Branching on symmetry in a 2-RDM bound: 7 electrons in 6 orbitals of the methyleneamidogen radical with its C–N bond stretched to 1.35 Å

The methyleneamidogen radical (CH₂N, SMILES C=[N]), with its C–N bond stretched from 1.21 to 1.35 Å. It lies in the yz plane. We keep 7 electrons in 6 atom-centred combinations of ROHF/6-31G orbitals of the doublet, and freeze the other 8. They are 1 = sp(N), 2 = sp(C→N), 3 = sp(N→C), 4 = px(C), 5 = px(N), 6 = py(N).

H = Σ h_pq E_pq + ½ Σ (pq|rs)(E_pq E_rs − δ_qr E_ps), where E_pq = a_p†a_q + b_p†b_q, and a and b annihilate up and down electrons. Our bounds are for this finite model, defined by these rounded integrals, with h_pq = h_qp, (pq|rs) = (qp|rs) = (rs|pq) and all others zero. All energies are in millihartree.
h11 = −3889, h22 = −3123, h33 = −4227, h44 = −2593, h55 = −3750, h66 = −3638, h12 = −133, h13 = −234, h23 = −580, h45 = −53
(11|11) = 761, (11|22) = 359, (11|33) = 632, (11|44) = 288, (11|55) = 659, (11|66) = 629, (22|22) = 795, (22|33) = 550, (22|44) = 602, (22|55) = 417, (22|66) = 412, (33|33) = 979, (33|44) = 399, (33|55) = 722, (33|66) = 690, (44|44) = 601, (44|55) = 334, (44|66) = 328, (55|55) = 719, (55|66) = 618, (66|66) = 657
(12|12) = 16, (13|13) = 40, (14|14) = 2, (15|15) = 110, (16|16) = 103, (23|23) = 16, (24|24) = 69, (25|25) = 4, (26|26) = 4, (34|34) = 2, (35|35) = 75, (36|36) = 71, (45|45) = 5, (46|46) = 1, (56|56) = 34
(11|12) = 47, (11|13) = −42, (11|23) = −20, (11|45) = −22, (22|12) = −64, (22|13) = 34, (22|23) = 32, (22|45) = −9, (33|13) = 53, (33|23) = 15, (33|45) = −14, (44|12) = −46, (44|13) = 26, (44|23) = 9, (44|45) = −13, (55|12) = 21, (55|13) = 25, (55|23) = −4, (55|45) = −18, (66|12) = 19, (66|13) = 24, (66|23) = −3, (66|45) = −15
(12|13) = −14, (12|23) = −6, (12|45) = −1, (13|23) = 8, (13|45) = 2, (14|15) = −9, (14|24) = −9, (14|25) = −1, (14|35) = −4, (15|24) = 14, (15|25) = 10, (15|34) = 3, (15|35) = 51, (16|26) = 10, (16|36) = 48, (23|45) = 5, (24|25) = 7, (24|34) = 4, (24|35) = 20, (25|34) = 2, (25|35) = 5, (26|36) = 5, (34|35) = 3, (46|56) = −1

We want a narrow window on the energy E of the lowest doublet. Does symmetry help more than further positivity conditions? The variational 2-RDM (two-electron reduced density matrix) lower bound, or bootstrap, is a semidefinite program. Its unknowns are the one- and two-body moments (expectation values), and it minimizes ⟨H⟩ under conditions that the true state meets. The moments that it finds, the minimizer, need not be those of any state. They can be taken real, and averaged over spin rotations and the changes of orbitals' signs that leave H unchanged. For an open shell, averaging over rotations makes the program smaller but the bound weaker. We start with the sum rules ⟨N⟩ = 7, ⟨E_pq N⟩ = 7⟨E_pq⟩ and ⟨S²⟩ = ¾, and with ⟨O†O⟩ ≥ 0 for every O that removes two electrons (the P condition), adds two (Q) or moves one (G). Our plan from the start is to branch on a symmetry. In the first step we compare that with some cheap conditions, and then we set a target for the gap. At each later step we try further conditions, going on to larger ones, up to a limit, if none gains much. We shortlist them by their results, and from that list keep the cheapest that meets the target, or else the cheapest that gains at least nine tenths as much as the best.

For orbital 1, say, n1 = E11, m1 = 2 − n1, q1 = n1 − 1, S1 is its spin, and s1 projects on single occupation. A configuration lists the number of electrons in each orbital. The upper bound comes from a trial state, here the lowest doublet eigenvector, at −15753.491. Its main configurations, with their weights rounded down, are 211111 40.0%, 202111 18.7%, 220111 11.4%, 211021 9.5%, 211201 6.0%, 202201 5.0%. Numbers are computed in floating point unless they are called proved. Proved bounds are rounded outwards. Unproved energies and gains can be off by 1 in their last digit, as we round them so that they add up. Working uses the printed numbers, an expectation value given without working uses the unrounded moments, and a 0 may be a small number rounded.

Step 1. P, Q and G give −15765.548, which leaves a gap of 12.057. We show a few of the moments, rounded, in units of 10⁻³. We mostly pick ones that differ a lot from the trial state's, or that a test below depends on.
moment | meaning | trial state | minimizer
S2·S6 | spin correlation of sp(C→N) and py(N) | −28 | −50
S3·S6 | spin correlation of sp(N→C) and py(N) | 26 | 49
S4·S5 | spin correlation of px(C) and px(N) | −511 | −524
S4·S6 | spin correlation of px(C) and py(N) | −94 | −125
S5·S6 | spin correlation of px(N) and py(N) | 80 | 122
E31 | an electron from sp(N) to sp(N→C) | 2 | 1
E51² | a pair from sp(N) to px(N) | −27 | −43
Against the trial state, the minimizer changes the terms of H that move no electrons by −12.34. Among the others, it saves most on moving an electron from sp(N) to sp(N→C) (−2.35), then a pair from sp(N) to px(N) (−1.77), then a pair from sp(N→C) to px(N) (−0.73).

To find the numbered tests, we scan thousands of simple inequalities at the minimizer, and pick a few that it breaks, favouring short ones with a large estimated gain. For contrast, we sometimes add one that it meets.

(1) W = 5 S4·S5 − 3 S5·S6 vanishes unless px(N) has an unpaired electron. If only orbital 4 has one too, W ≥ −15/4, and if only 6 has, W ≥ −¾. If both have, W is ½ in the quartet and −4 or 3 in the doublets. So W ≥ −4 s5.
⟨4 s5 + 5 S4·S5 − 3 S5·S6⟩ = 4(716) + 5(−524) − 3(122) = −122, which is impossible. The trial state gives 19.8.

Erdahl's T2 condition is ⟨O†O + OO†⟩ ≥ 0 for any sum O of products of a creator followed by two annihilators. The three-body terms cancel. T2′ extends T2 by letting each of its two squares add its own single annihilators, on any of the same orbitals, to O. Braces limit O to some orbitals. We can ask that a few orbitals have a positive reduced density matrix, with only the electron numbers and spins that the other orbitals can complete. Its higher moments are new unknowns, shared with any other condition on those orbitals.
A condition's cost is its number of Lagrange multipliers: one for an equation or inequality, and r(r + 1)/2 for each spin block with r rows, which makes 2034 for P, Q and G. Its least eigenvalue is that of its matrix at the current minimizer, in the moments' units, with a row for each distinct product of operators. Its gain is the rise in the bound when we add it and solve again. A density matrix has a row for each allowed state. Higher moments are chosen to make the least eigenvalue as large as possible, even where kept conditions share them.
To search for good orbitals for a type of condition, we estimate the gains of many choices, solve with up to three of the most promising, and list the best. Other candidates may just take the orbitals of a numbered test. In all we solve with 9 conditions, and list 5.
condition | cost | least eigenvalue | gain
(1) alone | 1 | – | 1.707
T2 on {1,2} | 39 | 1.7 | 0.000
T2′ on {1,2} | 81 | 1.7 | 0.000
density matrix of {4,5,6} | 104 | −2.2 | 2.380
density matrices of {1,2,3} and {4,5,6} | 208 | −2.2 | 3.709

Now consider symmetry. Every term of H changes the number of electrons in {6}, {4,5} or {1,2,3} by an even amount, so an eigenstate can be taken to have a definite parity there, which is that of the number of singly occupied orbitals.
{6} is odd in the trial state, which requires −1 + s6 = 0. The minimizer has ⟨−1 + s6⟩ = −1000 + 994 = −6, which shows that it mixes in the other parity.
{4,5} is even in the trial state, which requires −s4 + s5 = 0. The minimizer has ⟨−s4 + s5⟩ = −719 + 716 = −3, which shows that it mixes in the other parity.
{1,2,3} is even in the trial state, which requires four inequalities. The minimizer does worst on s1 − s2 + s3 ≥ 0, with ⟨s1 − s2 + s3⟩ = 4 − 568 + 567 = 3, which passes this test.

We can add the density matrix of such a set with both parities, or branch: solve once with only its even states and once with only its odd ones, and take the lower of the two bounds.
orbitals | both parities | even | odd | gain
{6} | −15765.548 | −15631.389 | −15764.640 | 0.908
{4,5} | −15765.511 | −15765.246 | −15618.172 | 0.302
{1,2,3} | −15764.184 | −15764.053 | −15580.640 | 1.495
As planned, we branch. Going by the table, we pick {1,2,3}, which gains less than the best of the conditions above, even though we put a low cap on their cost. The density matrix with both parities already gives 1.364 of that gain. Adding all of T1 instead, as defined below, would gain 8.582 at a cost of 2695. The odd branch is already above the trial state, so only the even one needs more work, and its gap is 10.562. We set a target of 2. From now on, a density matrix keeps only the states that can occur in that branch.

Step 2. The unit is now 10⁻⁴.
moment | meaning | trial state | minimizer
S4·S5 | spin correlation of px(C) and px(N) | −5108 | −5265
S4·S6 | spin correlation of px(C) and py(N) | −945 | −1332
S5·S6 | spin correlation of px(N) and py(N) | 801 | 1260
E42² | a pair from sp(C→N) to px(C) | −114 | −238
E51² | a pair from sp(N) to px(N) | −270 | −362

T1 is like T2, but for products of three annihilators. The negative eigenvalues of the whole T1 matrix, over spin orbitals, add up to −1432 in those units, with most weight on products of the orbitals 456 (28%), 256 (11%), 236 (8%) and 346 (4%). Those of T2 add up to −7754, led by 5†56 (7%), 5†45 (6%), 6†45 (6%) and 4†45 (4%).

(2) Let T = S1 + S2 + S3, the spin of sp(N), sp(C→N) and sp(N→C), and X = s2 − s1 − s3. If just 2 is singly occupied, X = 1 and a spin is left over, so T² ≥ ¾. Otherwise X ≤ 0. So T² ≥ ¾X.
⟨T² − ¾X⟩ = ⟨(3/2) s1 + (3/2) s3 + 2 S1·S2 + 2 S1·S3 + 2 S2·S3⟩ = (3/2)(29) + (3/2)(5664) + 2(−10) + 2(−10) + 2(−4228) = 43.5, so it holds. The trial state gives 102.

(3) W = S4·S5 − S5·S6 vanishes unless px(N) has an unpaired electron. If only orbital 4 has one too, W ≥ −¾, and if only 6 has, W ≥ −¼. If both have, W is 0 in the quartet and ±½√3 in the doublets. So, rounding down, W ≥ −⅞ s5.
⟨⅞ s5 + S4·S5 − S5·S6⟩ = ⅞(7176) + (−5265) − 1260 = −246, which is impossible. The trial state gives 247. Mixing in 246/493 ≈ 50% of the trial state would repair it, so alone it can close at most that much of the gap.

(4) This tests the spins and occupations of px(C), px(N) and py(N) with the T2 operators u = E65a4 and v = E64a5, writing (u,v) for ⟨u†v + vu†⟩.
(u,u) = ⟨½ + ½ q4q5 − ½ q4q6 − ½ q5q6 − 2 S5·S6⟩ = 5000 + ½(−2771) − ½(13) − ½(10) − 2(1260) = 1083
(v,v) = ⟨½ + ½ q4q5 − ½ q4q6 − ½ q5q6 − 2 S4·S6⟩ = 5000 + ½(−2771) − ½(13) − ½(10) − 2(−1332) = 6267
(u,v) = ⟨−¼ − ¼ q4q5 + ¼ q4q6 + ¼ q5q6 − S4·S5 + S4·S6 + S5·S6⟩ = −2500 − ¼(−2771) + ¼(13) + ¼(10) − (−5265) + (−1332) + 1260 = 3391.5
For O = 2u − v, (O,O) = 4(1083) + 6267 − 4(3391.5) = −2967, which is impossible. The trial state gives 386.

Three sets in braces give the orbitals for each of O's three factors. Doublet or quartet limits O to that spin.
We solve with 18 conditions, and list 9.
condition | cost | least eigenvalue | gain
(3) alone | 1 | – | 0.936
(2) alone | 1 | – | 0.000
T2 on {6}†{4}{5} | 4 | −213 | 2.004
quartet T2 on {4,5,6} | 45 | −99 | 0.780
density matrix of {4,5,6} | 49 | −111 | 2.446
doublet T1 on {6}{3,4}{1,2,5} | 78 | −203 | 3.749
T1 on {6}{3,5}{1,2,4} | 99 | −203 | 3.861
T1 on {1,4,5,6} | 220 | −204 | 2.204
quartet T2 on {3,4,5}†{3,5}{1,2,4,5} | 231 | −27 | 1.254
We keep doublet T1 on {6}{3,4}{1,2,5}, and the gap falls to 6.813.

Step 3.
moment | meaning | trial state | minimizer
S2·S3 | spin correlation of sp(C→N) and sp(N→C) | −4147 | −4209
S2·S6 | spin correlation of sp(C→N) and py(N) | −281 | −415
S3·S4 | spin correlation of sp(N→C) and px(C) | −284 | −383
E31 | an electron from sp(N) to sp(N→C) | 20 | 15
E51² | a pair from sp(N) to px(N) | −270 | −397

The negative eigenvalues of T1 add up to −1399, led by 456 (16%), 236 (7%), 446 (6%) and 556 (6%). Those of T2 add up to −5727, led by 6†45 (4%), 5†56 (4%), 4†56 (3%) and 5†46 (3%).

(5) While sp(N) holds one electron, the other orbitals have spin 0 or 1, to make ½ in all. Then S1·S = ½(S² + S1² − (S − S1)²) is ¾ or −¼. So S1·S ≤ ¾ s1.
⟨S1·S⟩ = ⟨¾ s1 + S1·S2 + S1·S3 + S1·S4 + S1·S5 + S1·S6⟩ = ¾(30) + (−10) + (−8) + 2 + 6 + 2 = 14.5
⟨¾ s1 − S1·S⟩ = ¾(30) − 14.5 = 8, so it holds. The trial state gives 16.9.

(6) An odd number of electrons in sp(C→N), sp(N→C) and py(N) leaves a net spin. With Y = q2 + q3 − q6 and T = S2 + S3 + S6, Y + 2Tz is odd, so its square is at least 1, and averaging over rotations gives 3Y² + 4T² ≥ 3.
⟨Y²⟩ = ⟨3 − s2 − s3 − s6 + 2 q2q3 − 2 q2q6 − 2 q3q6⟩ = 30000 − 5637 − 5630 − 9971 + 2(−4338) − 2(11) − 2(4) = 56
⟨T²⟩ = ⟨¾ s2 + ¾ s3 + ¾ s6 + 2 S2·S3 + 2 S2·S6 + 2 S3·S6⟩ = ¾(5637) + ¾(5630) + ¾(9971) + 2(−4209) + 2(−415) + 2(346) = 7372.5
⟨3Y² + 4T² − 3⟩ = 3(56) + 4(7372.5) − 30000 = −342, which is impossible. The trial state gives 389. So alone it can close at most 342/731 ≈ 47% of the gap.

(7) Let T = S2 + S3, the spin of sp(C→N) and sp(N→C), and R = S − T. They must couple to spin ½, so T·S = ½(S² + T² − R²) is 0 if T² = 0, and otherwise has these ranges: T² = ¾, −¼ to ¾; T² = 2, −½ to 1. So T² + 3 T·S ≥ 0.
⟨T²⟩ = ⟨¾ s2 + ¾ s3 + 2 S2·S3⟩ = ¾(5637) + ¾(5630) + 2(−4209) ≈ 32
⟨T·R⟩ = ⟨S1·S2 + S2·S4 + S2·S5 + S2·S6 + S1·S3 + S3·S4 + S3·S5 + S3·S6⟩ = −10 + 335 + (−344) + (−415) + (−8) + (−383) + 322 + 346 = −157
With T·S = T² + T·R, ⟨T² + 3 T·S⟩ = ⟨4 T² + 3 T·R⟩ = 4(32) + 3(−157) = −343, which is impossible. The trial state gives 145. So alone it can close at most 343/488 ≈ 70% of the gap.

A triangle inequality says that the probabilities of an occupation pattern on three spin orbitals and of its opposite have a nonnegative sum.
We solve with 19 conditions, and list 11.
condition | cost | least eigenvalue | gain
(7) alone | 1 | – | 0.682
(6) alone | 1 | – | 0.277
(7) for every choice of orbitals | 15 | – | 0.682
T1 on {2}{4,5}{1,2,3} | 65 | −26 | 0.721
density matrix of {2,3,6} | 99 | −4.4 | 0.670
T1 on {6}{3,5}{1,2,4} | 99 | −12 | 0.112
quartet T2 on {1,2,3,4,5,6}†{2,4}{3,4} | 171 | −24 | 1.003
T2 on {2,3}†{2,3}{4,5} | 172 | −47 | 1.097
T1 on {2,3,4,5} | 220 | −30 | 0.608
density matrix of {1,2,3,4} | 230 | −3.3 | 3.229
all triangle inequalities | 440 | −18 | 0.350
The last addition has cut the gain of T1 on {6}{3,5}{1,2,4} from 3.861 to 0.112. We keep the density matrix of {1,2,3,4}, and the gap falls to 3.584.

Step 4.
moment | meaning | trial state | minimizer
q3q6 | excess electrons in sp(N→C) times excess electrons in py(N) | 0 | 9
S2·S6 | spin correlation of sp(C→N) and py(N) | −281 | −378
S3·S6 | spin correlation of sp(N→C) and py(N) | 263 | 353
E51² | a pair from sp(N) to px(N) | −270 | −371
E63² | a pair from sp(N→C) to py(N) | 0 | −34
Against the trial state, the minimizer changes the terms of H that move no electrons by −4.29. Among the others, it saves most on moving a pair from sp(N) to px(N) (−1.11), then an electron from sp(N) to sp(N→C) (−0.70).

The negative eigenvalues of T1 add up to −782, led by 456 (29%), 446 (9%), 556 (9%) and 235 (5%). Those of T2 add up to −2794, led by 5†56 (10%), 4†46 (9%), 6†45 (8%) and 4†56 (7%).

(8) An orbital that is empty or doubly occupied acts as a spin ½ (Anderson's pseudospin), which adding a pair flips. W = ¼[(n3 − 1)(n6 − 1) − (E36² + E63²)] is a product of the pseudospins of sp(N→C) and py(N). It is ¼ or −¾ if neither is singly occupied, and otherwise 0. So W ≤ ¼(1 − s6).
⟨¼(1 − s6) − W⟩ = ⟨¼ − ¼ s6 − ¼ q3q6 + ½ E63²⟩ = 2500 − ¼(9983) − ¼(9) + ½(−34) = −15, which is impossible. The trial state gives 0.

We solve with 14 conditions, and list 8.
condition | cost | least eigenvalue | gain
(8) alone | 1 | – | 0.062
quartet T2 on {4,5}†{4,6}{5,6} | 21 | −101 | 0.101
quartet T2 on {4,5,6} | 45 | −101 | 0.101
doublet T1 on {6}{4,5,6}{1,3,4,5} | 136 | −185 | 0.197
T1 on {6}{4,5,6}{1,3,4,5} | 151 | −185 | 0.197
T2 on {2,3}†{2,3}{4,5} | 172 | −12 | 0.080
all triangle inequalities | 440 | −13 | 0.048
density matrix of {2,3,4,5} | 677 | −0.85 | 1.174
We keep the density matrix of {2,3,4,5}, and the gap falls to 2.410.

Step 5.
moment | meaning | trial state | minimizer
m1 | holes in sp(N) | 62 | 98
q4q6 | excess electrons in px(C) times excess electrons in py(N) | 0 | 16
S1·S6 | spin correlation of sp(N) and py(N) | −3 | 11
E31 | an electron from sp(N) to sp(N→C) | 20 | 9
E54q6 | an electron from px(C) to px(N), times excess electrons in py(N) | 0 | −41

The negative eigenvalues of T1 add up to −340, led by 456 (28%), 556 (6%), 446 (6%) and 445 (5%). Those of T2 add up to −1150, led by 5†56 (11%), 4†46 (9%), 6†45 (9%) and 4†56 (4%).

(9) This tests the amplitude for moving an electron from px(C) to px(N) with the T2′ operators u = E46a6, v = E56a6 and w = q6a5.
(u,u) = ⟨½ − ½ s6 − ½ q4q6⟩ = 5000 − ½(9987) − ½(16) = −1.5, which is already impossible
(v,v) = ⟨½ − ½ s6 − ½ q5q6⟩ = 5000 − ½(9987) − ½(−7) = 10
(w,w) = ⟨1 − s6⟩ = 10000 − 9987 = 13
(u,v) = ⟨−½ E54q6⟩ = −½(−41) = 20.5
(u,w) = ⟨−E64E65⟩ = 4
(v,w) = ⟨−E65²⟩ = −6
For O = 4u − 3v − w, (O,O) = 16(−1.5) + 9(10) + 13 − 24(20.5) − 8(4) + 6(−6) = −481, which is impossible. The trial state gives 0.

We solve with 27 conditions, and list 12. From a long list like this one we also drop some at random, but never the best of all.
condition | cost | least eigenvalue | gain
(9) alone | 1 | – | 0.043
quartet T2 on {4,5}†{2,5,6}{4,5,6} | 78 | −29 | 0.008
(9) for every choice of orbitals | 120 | – | 0.043
doublet T1 on {6}{4,5,6}{1,3,4,5} | 136 | −65 | 0.048
T1 on {4,5}{4,5}{1,2,3,5,6} | 181 | −65 | 0.253
T1 on {1,4,5,6} | 220 | −66 | 0.093
quartet T2 on {1,3,5}†{1,3,4,5}{2,3,4,5} | 465 | −3.3 | 0.049
T2 on {4,5}†{2,3,6}{1,2,3,6} | 543 | −20 | 0.094
T1 on {1,5}{1,2,4,6}{2,4,5,6} | 573 | −9.9 | 0.097
T1 on {1,2,3,4,5} | 875 | −17 | 0.504
T2′ on {1,2,3,5}†{1,4,5}{1,4,5} | 1159 | −11 | 0.181
T1 on {3,4,5,6}{3,4,5,6}{1,2,4,5,6} | 1514 | −66 | 0.328
We keep T1 on {1,2,3,4,5}, and the gap falls to 1.906.

That meets the target. Without branching, the same additions and the density matrix of {1,2,3} with both parities would leave 1.925. For comparison, the even branch would leave 3.267 with all of T1 at a cost of 2695, or 0.409 with all of T2′ at a cost of 30201.

For the member of the multiplet with Sz = S, which S₊ annihilates, instead of the average over rotations, P, Q and G alone would cost 5772 and leave an energy gap of 4.703.

For the conditions that we kept, the Lagrange multipliers write H as a constant plus terms with nonnegative expectation values (a sum-of-squares certificate, too long to print). Rounding them and the trial state, checking in exact arithmetic and rounding the result outwards proves that the odd branch is at least −15580.640, and that −15755.398 ≤ E ≤ −15753.490.
Evaluating the certificate in the trial state shows where the remaining gap is, rounded so as to add up: 0.009 in P, 0.401 in Q, 0.495 in G, 0.001 in the density matrix of {1,2,3}, 0.291 in doublet T1 on {6}{3,4}{1,2,5}, 0.125 in the density matrix of {1,2,3,4}, 0.286 in the density matrix of {2,3,4,5} and 0.298 in T1 on {1,2,3,4,5}.